Rabi-coupled bosons on the sawtooth chain at filling 1/2

Each site of the infinite sawtooth chain (a base chain of A sites, with a tip B joined to both ends of each base bond) holds any number of bosons a and b, with n = n_a + n_b. An A site (1/2 of all) has 2 tip bonds and 2 base bonds, and a B site has 2 tip bonds.
H = −Σ_tip K_ij − Σ_base K_ij + Σ u_i, with K_ij = a_i†a_j + b_i†b_j + h.c. and u = (3/2)n_a(n_a − 1) + (3/2)n_b(n_b − 1) + 9n_a n_b − (3/2)(a†b + b†a).
Bound e, the lowest energy per site at mean density ⟨n⟩ = 1/2.

Bounds and percentage ranges are rounded outwards (lower ends down, upper ends up). Gaps and other percentages come from the printed numbers.

Anderson's bound writes H as a sum of overlapping cluster Hamiltonians h, each at least its lowest level. A chemical potential handles the density: replacing u by v = u + 3.3n shifts e by 1.65. Each h conserves N = Σ n, so small N can be diagonalized (levels at or near the minimum are rounded down, to certified floors). For the tail of large N, h is bounded by a sum of one-site floors, since ±K_ij ≤ n_i + n_j, and minimizing over the composition, with a†b + b†a ≤ n, gives u ≥ (3/2)n² − 3n.
A tip bond, from A to B, has h = −K₁₂ + ¼v₁ + ½v₂. For N = 0…3 the lowest levels are 0, −0.3501, −0.002, 1.112. For whole n the floor is 0.375n² − 0.925n ≥ n − 2.4 on A and 0.75n² − 0.85n ≥ n − 1.1 on B, so h ≥ N − 3.5, which is at least 0.5 from N = 4 on.
A base bond has h = −K₁₂ + ¼(v₁ + v₂). For N = 0…4 the lowest levels are 0, −0.5501, −0.547, 0.026, 1.031. For whole n the floor is 0.375n² − 0.925n ≥ n − 2.4 on each end, so h ≥ N − 4.8, which is at least 0.2 from N = 5 on.
So e ≥ −1.65 − 0.3501 + 1/2 × (−0.5501) ≥ −2.276.

For the star of bonds around an A site, let h be 0.76u + 2.34n at the centre, plus the mean of u + 3.19n − 2K over its 2 tip neighbours, plus the mean of 0.24u + 0.85n − K over its 2 base neighbours. For N = 0…6 the lowest levels are 0, −0.669, −0.8984, −0.899, −0.688, −0.254, 0.382, and none is below 1.199 from there to N = 10. For whole n the floor is 1.14n² − 2.94n ≥ 0.6n − 2.52 on the centre, 0.75n² − 0.905n ≥ 0.6n − 0.755 on each of 2 tips and 0.18n² − 0.435n ≥ 0.6n − 1.485 on each of 2 tips, so h ≥ 0.6N − 7, which is at least −0.4 from N = 11 on. The stars add up to H with u replaced by u + 3.19n, so e ≥ −1.595 + 1/2 × (−0.899) ≥ −2.045.

Trial states bound e from above. The best Gutzwiller product of one-site states that was found has probabilities P(0), P(1), … ≈ 0.462, 0.467, 0.068, 0.003, <0.001, … with |⟨a⟩| = 0.52 and |⟨b⟩| = 0.52 on A, and 0.633, 0.347, 0.020, <0.001, … with |⟨a⟩| = 0.42 and |⟨b⟩| = 0.42 on B. From its unrounded amplitudes, on-site energy −0.4988 and hopping −1.4108 give e ≤ −1.909. Products of clusters of 2 sites, holding 1/2 of the tip bonds, give −1.921. Matrix-product states of bond dimension 2, 4 and 8 give −1.974, −1.984 and −1.986.

In the table, a cluster's bonds first have equal weights within a class, each with its share of its ends. Then each u, n and bond gets its own weight. The chemical potential is optimized for every entry. Sectors up to the listed N (lower for a row's smaller clusters) are certified one by one, on symmetric states, which hold the lowest level by Perron–Frobenius. Gaps from the reweighted bounds to −1.986 are relative to T = 1.44, the size of the hopping energy in the matrix-product state.
clusters | sites | N ≤ | states in the largest sector | e ≥ (equal) | e ≥ (reweighted) | gap | seconds
bonds | 2, 2 | 18 | 1330 | −2.275 | −2.251 | 18% | 1
pairs of adjacent bonds of one class | 3, 3, 3 | 8 | 671 | −2.143 | −2.112 | 8.8% | 0.7
triangles | 3 | 8 | 671 | −2.105 | −2.105 | 8.3% | 0.2
stars | 5, 3 | 13 | 138644 | −2.066 | −2.045 | 4.1% | 34

Once averaged over the lattice's symmetries, a state has the same ⟨n⟩, ⟨u⟩ and ⟨K⟩ throughout each class, and reweighting exploits that. The optimum of the equally weighted stars has these uncertified averages (leaving out a cluster whose bonds' best weights are nearly 0, where any missing share lies):
part | averages | its best share of the class's u or K
α: 1 A site of degree 4 | ⟨n⟩ = 0.66, ⟨u⟩ = −0.59 | 0.76
β: 2 B sites of degree 1 | ⟨n⟩ = 0.40, ⟨u⟩ = −0.53 | 0.99
γ: 2 A sites of degree 1 | ⟨n⟩ = 0.76, ⟨u⟩ = −0.67 | 0.24
2 tip bonds α–β | ⟨K⟩ = 0.97 | 0.99
2 base bonds α–γ | ⟨K⟩ = 1.31 | 1.00
After reweighting, ⟨u⟩ = −0.63 on A sites, ⟨u⟩ = −0.50 on B sites, ⟨K⟩ = 0.91 on tip bonds and ⟨K⟩ = 1.13 on base bonds. Leaving the weights of n, of u or of the bonds unoptimized gives −2.062, −2.063 or −2.058. With all weights free, also making equivalent sites agree on every P(n) up to n = 4 adds nothing visible. Thus −2.045 ≤ e ≤ −1.986, and the Gutzwiller bound is too high by 5.3% to 9.5% of T.

With the hopping scaled by s, using reweighted triangles:
s | e ≥ | Gutzwiller e ≤
1/4 | −1.035 | −0.968
1/2 | −1.369 | −1.246
3/4 | −1.730 | −1.565
5/4 | −2.488 | −2.268
3/2 | −2.877 | −2.637
2 | −3.665 | −3.393
As e is concave in s, the true hopping energy at s = 1 is at least (−3.665 + 1.986)/1 = −1.679 and at most (−1.986 + 1.035)/0.75 = −1.268.